Temple's bound with a proved gap for a 12-site piece of the triangular lattice in the Hubbard model

The sites, with one orbital each, lie on a triangular grid:

   1   2   3   4
 5   6       7   8   9
      10  11  12

The 18 nearest-neighbour bonds are 1–2–3–4, 5–6, 7–8–9, 10–11–12, 1–5, 1–6, 2–6, 3–7, 4–7, 4–8, 6–10, 7–11, 7–12 and 8–12. The Hamiltonian is H = −t Σ hᵢⱼ + U Σ nᵢ↑nᵢ↓, where hᵢⱼ = Σσ (c†ᵢσ cⱼσ + h.c.) hops along a bond. Here t = 1 and U = 3, so energies are in units of t.

With four electrons and total spin 1, this finite lattice model has 2,145 multiplets, with energies E₀ ≤ E₁ ≤ …. We bound E₀ from both sides, using only products of the Hamiltonian with vectors.

Bounds are rounded outwards: lower ones (including Temple's ρ) down, and upper ones (the mean energies) up. Differences and percentages come from the printed numbers.

Temple's inequality says that a state with mean energy m and variance σ² gives E₀ ≥ m − σ²/(ρ − m), provided that m < ρ ≤ E₁. It follows from ⟨(H − E₀)(H − ρ)⟩ ≥ 0. A Ritz value for E₁ is an upper bound, so it can't serve as ρ. But the repulsion is positive, so no level Eⱼ falls as U grows, and at U = 0 all are known. The one-electron levels are −3.3743, −2.6943, −1.4368, −0.9139, −0.2620, −0.0537, 0.6333, 1, 1.4685, 1.6048, 1.7525 and 2.2759. Listing their occupations from the lowest up, the free triplets begin:

level | occupations | energy
E₀ | 211 | −10.8797
E₁ | 2101 | −10.3568
E₂ | 121 | −10.1997
E₃ | 21001 | −9.7049
E₄ | 1201 | −9.6768
E₅ | 210001 | −9.4966

The free E₁ gives ρ = −10.357, but at U = 3 the best trial state has m = −10.274712, which is above it. So start from E₃ ≥ −9.705 and raise U in steps, with the start and the steps planned from the numerical low spectrum up to the final U. Eⱼ ≥ x means that at most j levels lie below x, so finding i of them in a window under x leaves at most j − i below the window, there and at all larger U. Residuals verify each value to 10⁻⁴ (0.02 s in all, without the planning).

U | known | eigenvalues found below that | conclusion
2.4 | E₃ ≥ −9.705 | −9.7123 | E₂ ≥ −9.713
3 | E₂ ≥ −9.713 | −9.7771 | E₁ ≥ −9.778

So ρ = −9.778 is valid at U = 3, whereas such a chain from E₂ is estimated to end near −10.21. The trial states are Lanczos vectors grown from the free ground triplet, which has Σ⟨nᵢ↑nᵢ↓⟩ = 0.00378 + 0.00779 + 0.02867 + 0.03730 + 0.00101 + 0.00759 + 0.08087 + 0.03387 + 0.00031 + 0.00467 + 0.03415 + 0.03372 = 0.27373, and so m ≈ −10.8797 + 3×0.27373. The tridiagonal matrix begins with −10.06, −0.85, −3.67, −3.57, −3.29 on its diagonal and 1.34, 2.31, 3.08, 3.08 beside it. Lehmann's bound is Temple's for the vector of the same Krylov space that makes it highest. Widths are shares of the 0.217 that m gains in all.

Lanczos steps | m ≥ E₀ | σ² | ρ − m | Temple | width | Lehmann | width
0 | −10.058 | 1.79 | 0.280 | −16.5 | 2969% | −16.5 | 2969%
1 | −10.248 | 0.106 | 0.470 | −10.48 | 107% | −10.47 | 102%
2 | −10.266 | 0.0274 | 0.488 | −10.323 | 26% | −10.310 | 20%
3 | −10.2716 | 0.00982 | 0.4936 | −10.292 | 9.4% | −10.285 | 6.2%
4 | −10.27353 | 0.00401 | 0.49553 | −10.2817 | 3.8% | −10.2783 | 2.2%
6 | −10.274417 | 0.000789 | 0.496417 | −10.2761 | 0.78% | −10.27517 | 0.35%
8 | −10.27463 | 0.000204 | 0.49663 | −10.27505 | 0.19% | −10.27481 | 0.083%
10 | −10.274678 | 0.000092 | 0.496678 | −10.27487 | 0.088% | −10.274727 | 0.023%
12 | −10.274704 | 0.0000363 | 0.496704 | −10.274778 | 0.034% | −10.274718 | 0.0065%
15 | −10.274712 | 0.0000024 | 0.496712 | −10.274717 | 0.0023% | −10.274714 | 0.00092%

Taking E₀ ≈ −10.274712, after one step the upper bound is off by 0.027 and Temple's by 0.21. The inequality allows the admixed states to sit at ρ, 0.497 above E₀, while their typical excitation energy σ²/(m − E₀) is 0.106/0.027 ≈ 3.9. Temple's last bound is −10.274717, and Lehmann's best gives −10.274714 ≤ E₀ ≤ −10.274712. This triplet is nondegenerate, with the next at least 0.496712 higher.